The fifth electron miniband of a GaAs/AlGaAs superlattice with ten layers in 60 nm

At zero in-plane momentum, an electron's envelope u(z) has H = −(d/dz) p (d/dz) + V, with p = (38.1/m) meV nm² for a relative mass m. These model layers repeat without end:

layer | material | d (nm) | V (meV) | m
1 | Al0.2Ga0.8As | 1 | 165 | 0.084
2 | GaAs | 12 | 0 | 0.067
3 | Al0.4Ga0.6As | 1 | 330 | 0.1
4 | GaAs | 12 | 0 | 0.067
5 | Al0.3Ga0.7As | 2.5 | 250 | 0.092
6 | GaAs | 10 | 0 | 0.067
7 | Al0.2Ga0.8As | 3 | 165 | 0.084
8 | GaAs | 8 | 0 | 0.067
9 | Al0.3Ga0.7As | 2.5 | 250 | 0.092
10 | GaAs | 8 | 0 | 0.067

Enclose miniband 5 for all Bloch vectors, in meV.

All bounds are rounded outwards (lower ones down, upper ones up). Widths, gaps and percentages come from the printed bounds.

A free (Neumann) cut lets u jump, so it can only lower the levels. A hard (Dirichlet) one forces u = 0, and can only raise them. Neither leaves any dependence on the Bloch vector. Cutting all ten interfaces leaves boxes with levels V + p(jπ/d)², from j = 0 if free and j = 1 if hard. Here p ≈ 453.6, 568.66, 381.0, 568.66, 414.13, 568.66, 453.6, 568.66, 414.13, 568.66 and pπ²/d² ≈ 4477, 38.98, 3760, 38.98, 654.0, 56.12, 497.4, 87.69, 654.0, 87.69. Rounded outwards, the free levels start 0, 0, 0, 0, 0, 38 and the hard ones 39, 39, 57, 88, 88, 156.

Cutting through the middles of layers 1, 3, 5, 7 and 9 leaves five wells.

between layers | lowest free levels ≥ | lowest hard levels ≤
1 and 3 | 12.47, 62.85 | 31.72, 127.02
3 and 5 | 17.79, 75.80 | 28.59, 114.68
5 and 7 | 24.14, 96.58 | 34.24, 137.65
7 and 9 | 32.00, 127.79 | 48.13, 194.04
9 and 1 | 23.57, 122.03 | 57.04, 229.64

Sorted, these put miniband 5 in [32.00, 57.04] and miniband 6 above 62.85, which proves a gap between them.

Each level is certified by a count. A layer's solution with end values u and w gives ⟨H − E⟩ = a(u² + w²) − 2buw, where q = √(|E − V|/p), a = pq cot qd and b = pq/sin qd (hyperbolic if E < V). Adding these forms gives an exact Schur complement, a cyclic matrix in which neighbouring interfaces couple by −b (the last by +b if u is antiperiodic). So the levels below E number Σ ⌊qd/π⌋, over layers with E > V, plus that matrix's negative pivots (Wittrick–Williams).

By Floquet theory the bottom of miniband 5 is the fifth periodic level. At E = 42.83, with p and q unrounded in the later columns:

layer | E − V | q | qd | a | b
1 | −122.17 | 0.5190 | 0.519 | 493.582 | 433.832
2 | 42.83 | 0.2744 | 3.293 | 1020.862 | −1032.722
3 | −287.17 | 0.8682 | 0.868 | 472.234 | 337.037
4 | 42.83 | 0.2744 | 3.293 | 1020.862 | −1032.722
5 | −207.17 | 0.7073 | 1.768 | 310.477 | 102.960
6 | 42.83 | 0.2744 | 2.744 | −372.042 | 403.448
7 | −122.17 | 0.5190 | 1.557 | 257.287 | 103.845
8 | 42.83 | 0.2744 | 2.196 | −112.533 | 192.404
9 | −207.17 | 0.7073 | 1.768 | 310.477 | 102.960
10 | 42.83 | 0.2744 | 2.196 | −112.533 | 192.404

From the interface before layer 1, the diagonal is 381.049, 1514.444, 1493.096, 1493.096, 1331.339, −61.565, −114.755, 144.754, 197.944, 197.944 and the corner entry −192.404. These rounded entries have pivots 381, 1021, 448, 1240, 471, −84.1, 1821, 139, −68.7, 1.2, of the same signs as the exact ones, so the count is 2 + 2 = 4 and the bottom is above 42.83.

The top of miniband 5 is the fifth antiperiodic level. At E = 43.26:

layer | E − V | q | qd | a | b
1 | −121.74 | 0.5181 | 0.518 | 493.443 | 433.899
2 | 43.26 | 0.2758 | 3.310 | 923.734 | −936.955
3 | −286.74 | 0.8675 | 0.868 | 472.104 | 337.097
4 | 43.26 | 0.2758 | 3.310 | 923.734 | −936.955
5 | −206.74 | 0.7066 | 1.766 | 310.222 | 103.054
6 | 43.26 | 0.2758 | 2.758 | −388.798 | 419.242
7 | −121.74 | 0.5181 | 1.554 | 256.960 | 103.974
8 | 43.26 | 0.2758 | 2.207 | −115.738 | 194.924
9 | −206.74 | 0.7066 | 1.766 | 310.222 | 103.054
10 | 43.26 | 0.2758 | 2.207 | −115.738 | 194.924

From the interface before layer 1, the diagonal is 377.705, 1417.177, 1395.838, 1395.838, 1233.956, −78.576, −131.838, 141.222, 194.484, 194.484 and the corner entry 194.924. These rounded entries have pivots 378, 919, 440, 1138, 462, −102, 1599, 134, −88.1, −0.68, of the same signs as the exact ones, so the count is 2 + 3 = 5 and the top is below 43.26.

Bisecting on the same count gives the levels for each choice of cut:

cut at | bottom ≥ | top ≤ | excess over the last row's width | time
every interface | 0 | 88 | 2.1×10⁴% | –
every barrier | 32.00 | 57.04 | 5876% | 0.9 s
middle of layer 1 only | 40.7 | 53.1 | 2859% | 0.1 s on average
middle of layer 2 only | 38.8 | 76.7 | 8945% | –
middle of layer 3 only | 42.06 | 44.26 | 425% | –
middle of layer 4 only | 37.9 | 77.1 | 9256% | –
middle of layer 5 only | 42.823 | 43.292 | 12% | –
middle of layer 6 only | 37.9 | 79.9 | 9924% | –
middle of layer 7 only | 41.19 | 45.75 | 988% | –
middle of layer 8 only | 39.4 | 80.1 | 9614% | –
middle of layer 9 only | 37.84 | 43.63 | 1282% | –
middle of layer 10 only | 39.3 | 73.9 | 8158% | –
no cut | 42.837 | 43.256 | – | 0.1 s

The free cut in layer 9 loses about 5.0 at the bottom. Adding γu² just after it and subtracting γu² just before it changes nothing in the uncut crystal, but makes the bound 42.553 at γ = −1500, 42.837 at γ = −3000 and 42.726 at γ = −5900 meV nm. These γ are chosen from the uncut crystal's edge state, as about half, once and twice its p(du/dz)/u ≈ −2964 there.

With no cut, the bottom is also at most 42.838 and the top at least 43.255, so the width lies in [0.417, 0.419]. Miniband 4 ends in [37.793, 37.794], so the gap below lies in [5.043, 5.045]. Miniband 6 starts in [80.106, 80.107], so the gap above lies in [36.850, 36.852].